Weighted cluster bounds for the t–J model on the simple cubic lattice at n = 3/5

Spin-½ electrons move on an infinite three-dimensional lattice, and the operators c are projected so that no site is doubly occupied. The bond vectors, in the lattice basis, are (1,0,0), (0,1,0), (0,0,1). Each site has six bonds.

  H = Σ_bonds [−t T_ij + J(S_i·S_j − (1/4) n_i n_j)],

with T_ij = Σ_σ (c†_iσ c_jσ + h.c.), n_i = n_i↑ + n_i↓ and S_i the spin at i. Here t = 1 and J = 1.5. There are n = 3/5 electrons per site, and e is the ground-state energy per site. How well do clusters of 2 to 10 sites bound e from below?

Bounds are rounded outwards (lower ones down, upper ones up), and a tiny safety margin can shift even round values. Unless stated otherwise, gaps and percentages come from the printed numbers.

Single bonds. First write H as a sum of two-site operators h.
  3 per cell: h = −T_12 + 1.5 S_1·S_2 − 0.375 n_1 n_2. With N = 0 to 2 electrons the lowest levels are 0, −1 and −1.5.
A bond holds N = 6/5 on average, and the cheapest mixture has N = 1 and 2, with weights 4/5 and 1/5, so e ≥ 3 × [4/5 × (−1) + 1/5 × (−1.5)] = −3.3000.

Upper bounds come from trial states. Uncorrelated sites, filled at random, have energy −0.405. A Fermi sea with one fixed spin direction on each site (a net spin of 0.05 per site) gives e ≤ −1.1369. Separate rods holding 2/3 of the bonds, in matrix-product states of bond dimension 120, give e ≤ −1.4571. A gap is the distance from a lower bound to −1.4571, relative to the energy −0.405 + 1.4571 = 1.0521 gained over the uncorrelated sites.

Anderson's clusters. Averaging a ground state over the lattice's symmetries keeps its energy and gives equivalent terms equal means. So if a cluster operator h has the same total coefficient, for each type of term, as one cell of H − μ Σ n_i, then e − 0.6μ = ⟨h⟩, which is at least the lowest level λ of h over all sectors of particle number and Sᶻ. Each bound has its own best μ, and a cluster's means refer to a mixture of the lowest states of h with the right density. The table gives the lower bound on e when each total is shared equally, and when the shares are optimized. Sites are named by position, so 100 is the site at (1,0,0).
row | sites | shape | bonds | largest sector | equal weights | optimized | gap | seconds
(a) | 000 001 010 | path | 2 | 6 | −3.2453 | −3.2047 | 166% | <0.1
(b) | 000 001 010 011 | 4-ring | 4 | 12 | −2.8808 | −2.8808 | 135% | <0.1
(c) | 000 001 010 100 | star | 3 | 12 | −2.9089 | −2.8382 | 131% | <0.1
(d) | 000 001 010 011 100 | 4-ring, one dangling site | 5 | 30 | −2.6934 | −2.6075 | 109% | 0.1
(e) | 001 010 011 012 021 | star | 4 | 30 | −2.5934 | −2.4876 | 98% | <0.1
(f) | 000 001 010 011 100 101 | two 4-rings | 7 | 90 | −2.5440 | −2.4801 | 97% | 0.1
(g) | 001 010 011 012 021 111 | star | 5 | 90 | −2.4035 | −2.2601 | 76% | 0.1
(h) | 000 001 010 011 100 101 110 | three 4-rings | 9 | 210 | −2.3961 | −2.3685 | 87% | 0.2
(i) | 011 101 110 111 112 121 211 | star | 6 | 210 | −2.2751 | −2.1084 | 62% | 0.2
(j) | 000 001 010 011 100 101 110 111 | six 4-rings | 12 | 560 | −2.2503 | −2.2503 | 75% | 0.2
(k) | 011 012 101 110 111 112 121 211 | 4-ring, four dangling sites | 8 | 560 | −2.4387 | −2.1076 | 62% | 0.7
(l) | 000 001 002 010 011 100 101 110 111 | six 4-rings, one dangling site | 13 | 1680 | −2.2725 | −2.2099 | 72% | 1
(m) | 010 011 012 101 110 111 112 121 211 | two 4-rings, three dangling sites | 10 | 1680 | −2.4261 | −2.1047 | 62% | 3
(n) | 000 001 002 010 011 012 100 101 110 111 | seven 4-rings | 15 | 4200 | −2.2929 | −2.1902 | 70% | 4
(o) | 010 011 012 021 101 110 111 112 121 211 | three 4-rings, two dangling sites | 12 | 4200 | −2.3327 | −2.0898 | 60% | 6
With equal weights (k), (l), (m), (n) and (o) each lose to some smaller cluster. Optimized, (i) with 7 sites beats every equal-weight row. At equal size, optimized (c) beats (b), (e) beats (d), (g) beats (f), (i) beats (h), (k) beats (j), (m) beats (l) and (o) beats (n) despite having fewer bonds.

Number the sites as listed, from 1. Row (a) has bonds 12 13. Its optimized weights, at μ = −4.45, round to
  h = −3(T_12 + T_13)/2 + 4.5(S_1·S_2 + S_1·S_3)/2 − 1.125(n_1 n_2 + n_1 n_3)/2 + 2.09 n_1 + 2.36(n_2 + n_3)/2.
With 0, 1, 2, … electrons the lowest levels are about 0.00, −0.535, −0.535, 1.07. The proved minimum gives e ≥ −0.5347 − 4.45 × 0.6 = −3.2047.

Row (f) has bonds 12 13 15 24 26 34 56. Its optimized weights, at μ = −1.42, round to
  h = −0.55 T_12 − 1.87(T_13 + T_15 + T_24 + T_26)/4 − 0.58(T_34 + T_56)/2 + 1.35 S_1·S_2 + 2.88(S_1·S_3 + S_1·S_5 + S_2·S_4 + S_2·S_6)/4 + 0.27(S_3·S_4 + S_5·S_6)/2 − 0.07 n_1 n_2 − 1.055(n_1 n_3 + n_1 n_5 + n_2 n_4 + n_2 n_6)/4 + 1.12(n_1 + n_2)/2 + 0.3(n_3 + n_4 + n_5 + n_6)/4.
The levels are about 0.00, −0.77, −1.47, −1.629, −1.627, −1.628, −1.590. The proved minimum gives e ≥ −1.6290 − 1.42 × 0.6 = −2.4810. A separate certificate, not shown, has less rounded coefficients, and its own minimum over all particle numbers gives −2.4801.

Row (g) has bonds 13 23 34 35 36. Its optimized weights, at μ = −1.1, round to
  h = −3(T_13 + T_23 + T_34 + T_35 + T_36)/5 + 4.5(S_1·S_3 + S_2·S_3 + S_3·S_4 + S_3·S_5 + S_3·S_6)/5 − 1.125(n_1 n_3 + n_2 n_3 + n_3 n_4 + n_3 n_5 + n_3 n_6)/5 + 1.1 n_3.
The levels are about 0.00, −0.90, −1.600, −1.600, −1.600, −1.600, −1.600. The proved minimum gives e ≥ −1.6001 − 1.1 × 0.6 = −2.2601.

Row (m) has bonds 12 15 23 26 37 46 56 67 68 69. In its certificate, at μ = −1.31, h is the sum over rows of the coefficient times the average of the operators.
operators | equal share | mean at equal shares (uncertified) | optimized coefficient, rounded
T_ij, total −3:
  T_12, T_23 | 1/5 | 0.37 | −0.09
  T_15, T_37 | 1/5 | 0.54 | −0.07
  T_26 | 1/10 | 0.11 | −0.54
  T_46, T_68, T_69 | 3/10 | 0.54 | −1.31
  T_56, T_67 | 1/5 | 0.29 | −0.99
S_i·S_j, total 4.5:
  S_1·S_2, S_2·S_3 | 1/5 | −0.27 | 0.09
  S_1·S_5, S_3·S_7 | 1/5 | −0.21 | 0.06
  S_2·S_6 | 1/10 | −0.07 | 0.77
  S_4·S_6, S_6·S_8, S_6·S_9 | 3/10 | −0.13 | 2.15
  S_5·S_6, S_6·S_7 | 1/5 | −0.10 | 1.43
n_i n_j, total −1.125:
  n_1 n_2, n_2 n_3 | 1/5 | 0.55 | −0.1
  n_1 n_5, n_3 n_7 | 1/5 | 0.41 | −0.08
  n_2 n_6 | 1/10 | 0.56 | −0.29
  n_4 n_6, n_6 n_8, n_6 n_9 | 3/10 | 0.22 | −0.25
  n_5 n_6, n_6 n_7 | 1/5 | 0.45 | −0.405
n_i, total 1.31:
  n_1, n_3 | 2/9 | 0.73 | 0.12
  n_2 | 1/9 | 0.79 | 0.15
  n_4, n_8, n_9 | 1/3 | 0.38 | −0.1
  n_5, n_7 | 2/9 | 0.65 | 0.09
  n_6 | 1/9 | 0.71 | 1.05
The levels are about 0.00, −0.73, −1.301, −1.312, −1.319, −1.319, −1.319, −1.319, −1.312, −1.317. The proved minimum gives e ≥ −1.3192 − 1.31 × 0.6 = −2.1052. A separate certificate with less rounded coefficients gives −2.1047. Equal weights let ⟨T_46⟩ exceed ⟨T_26⟩ by 0.43, and the optimum brings both to about 0.37.

Reweighting (m) gains 0.3214, or 33% of its gap at equal weights. By the unrounded bounds of separate runs, reweighting only n_i gives 34% of that gain, only n_i n_j gives 32%, only S_i·S_j gives 28% and only T_ij gives 25%. Reweighting all but n_i gives 75%, all but n_i n_j gives 99%, all but S_i·S_j gives 65% and all but T_ij gives 74%.

The gap 0.6476 of (m) splits among the terms of H by the difference of their uncertified means:
term | coefficient per site | mean in the bound | in the best trial state | part of the gap
T_ij | −3 | 0.3744 | 0.2502 | 0.373
S_i·S_j | 4.5 | −0.1247 | −0.0711 | 0.241
n_i n_j | −1.125 | 0.3737 | 0.3437 | 0.034

Result: −2.0898 ≤ e ≤ −1.4571, a gap of 60%. The lower bound comes from row (o), by a separate certificate that is not shown. The best mean-field energy found, −1.1369, is too high by 0.3202 to 0.9529.